The monomer–dimer gas on the corner-sharing octahedral lattice with two types of bond

The infinite corner-sharing octahedral lattice has sites A, B and C in each cell (r₁,r₂,r₃). With a bare letter meaning cell 0, the bonds of type 1 are the translates of A–B, A–B(−1,0,0), A–B(0,0,−1), A–B(−1,0,−1), A–C, A–C(0,−1,0), A–C(0,0,−1) and A–C(0,−1,−1); those of type 2 are the translates of B–C, B–C(1,0,0), B–C(0,−1,0) and B–C(1,−1,0). Dimers cover bonds, no two sharing a site, with activity 3z on type 1 and z on type 2, where z = 1. Bound the pressure p = lim (ln Z)/N per site.

Bounds are rounded outwards (lower ones down, upper ones up), and the gaps between them come from the printed numbers.

By Heilmann–Lieb the matching polynomial's roots are real, with squares x ≤ 4×21 = 84, as a path continues along bonds of total weight at most 21. So p is the mean of g(x) = ½ ln(1 + x), whose derivatives alternate in sign. By Godsil, ⟨xᵏ⟩ counts closed walks of length 2k on the tree of self-avoiding paths, each outward step weighted by its activity over z.

From A, the paths of 1, 2, … steps weigh 24, 312, 5832, 79128, 1333320, and the closed walks of 2, 4, … steps 24, 24² + 8×3×13 = 888, 24³ + 2×24×312 + 8×3×13² + 5832 = 38688, then 1839336 and 92245728.
From B or C, the paths of 1, 2, … steps weigh 16, 312, 4320, 74152, 1057040, and the closed walks of 2, 4, … steps 16, 16² + 4×3×21 + 4×15 = 568, 16³ + 2×16×312 + 4×3×21² + 4×15² + 4320 = 24592, then 1167560 and 58537264.
With eight rings of 3 bonds per cell, of total weight 72, the mean first departs from that on the tree of all non-reversing paths at k = 3: 88304/3 − 6×72/3 = 87872/3.

For k = 0, 1, …, the moments mₖ = ⟨xᵏ⟩ begin 1, 56/3, 2024/3, 87872/3, 4174456/3, 209320256/3, 10881087680/3, 580392942976/3. The means of (84 − x)xᵏ begin 196/3, 2680/3, 82144/3, 3206792/3, 141334048/3, 6701813824/3.

A Gauss, Radau or Lobatto rule replaces the spectrum by a few weighted nodes with the same moments up to order K, fixing none, one or both ends of x's range as nodes. The others are the roots of a polynomial that is orthogonal under the weight which vanishes at those ends. The rule integrates a Hermite interpolant of g, whose remainder has one sign, so rules with a node at 0 give lower bounds and the others upper bounds.
K = 1: Lobatto gives (7/9) g(0) + (2/9) g(84), so p ≥ 0.493.
   Gauss gives g(56/3), so p ≤ 1.490.
K = 2: Radau gives (367/759) g(0) + (392/759) g(253/7), so p ≥ 0.933.
   Radau gives 0.9290 g(670/49) + (367/5169) g(84) ≈ 1.248 + 0.158, so p ≤ 1.406.
K = 3: Lobatto gives 0.4308 g(0) + 0.5463 g(30.65) + 0.02288 g(84) ≈ 0 + 0.9437 + 0.0508, so p ≥ 0.994.
   Gauss, from the roots of 367x² − 18784x + 103032, gives 0.67899 g(6.2477) + 0.3210 g(44.93) ≈ 0.6724 + 0.6143, so p ≤ 1.287.
K = 4: Radau, from the roots of 12879x² − 873697x + 11368915, gives 0.3298 g(0) + 0.459412 g(17.5554) + 0.210834 g(50.2834) ≈ 0 + 0.67092 + 0.41507, so p ≥ 1.085.
   Radau, from the roots of 278682x² − 12762041x + 57705182, gives 0.6283 g(5.087) + 0.3638 g(40.71) + 0.007875 g(84) ≈ 0.5674 + 0.6786 + 0.0175, so p ≤ 1.264.

Gaps are relative to the last row's midpoint, p ≈ 1.17.
K | p ≥ | p ≤ | gap/p
5 | 1.102 | 1.222 | 10%
6 | 1.133 | 1.213 | 6.8%
7 | 1.140 | 1.195 | 4.7%
8 | 1.153 | 1.191 | 3.2%
9 | 1.156 | 1.184 | 2.4%
These rules and 9 exact moments took 2 s. The Mayer series begins 28/3 − 506/3 + 43936/9 − 521807/3 ≈ −169213, with growing terms. At K = 8, knowing only x ≤ 168 gives p ≤ 1.194, and having no ceiling p ≤ 1.195, which multiply the gap by 1.1 and 1.1.

The covered share of the sites is ρ = ⟨zx/(1 + zx)⟩. Its derivatives in x alternate too, and the rules without the top node are Padé approximants. These are the first few.
ρ ≤ 56z/(3 + 56z) ≤ 0.9492
ρ ≥ 392z/(21 + 759z) ≥ 0.5025
ρ ≤ (20552z + 309096z²)/(1101 + 56352z + 309096z²) ≤ 0.8994
ρ ≥ (721224z + 22859936z²)/(38637 + 2621091z + 34106745z²) ≥ 0.6413
K = 9 gives 0.741 ≤ ρ ≤ 0.812. The Bethe approximation, which ignores rings, gives p ≈ 1.1744, and that is not excluded by the bounds.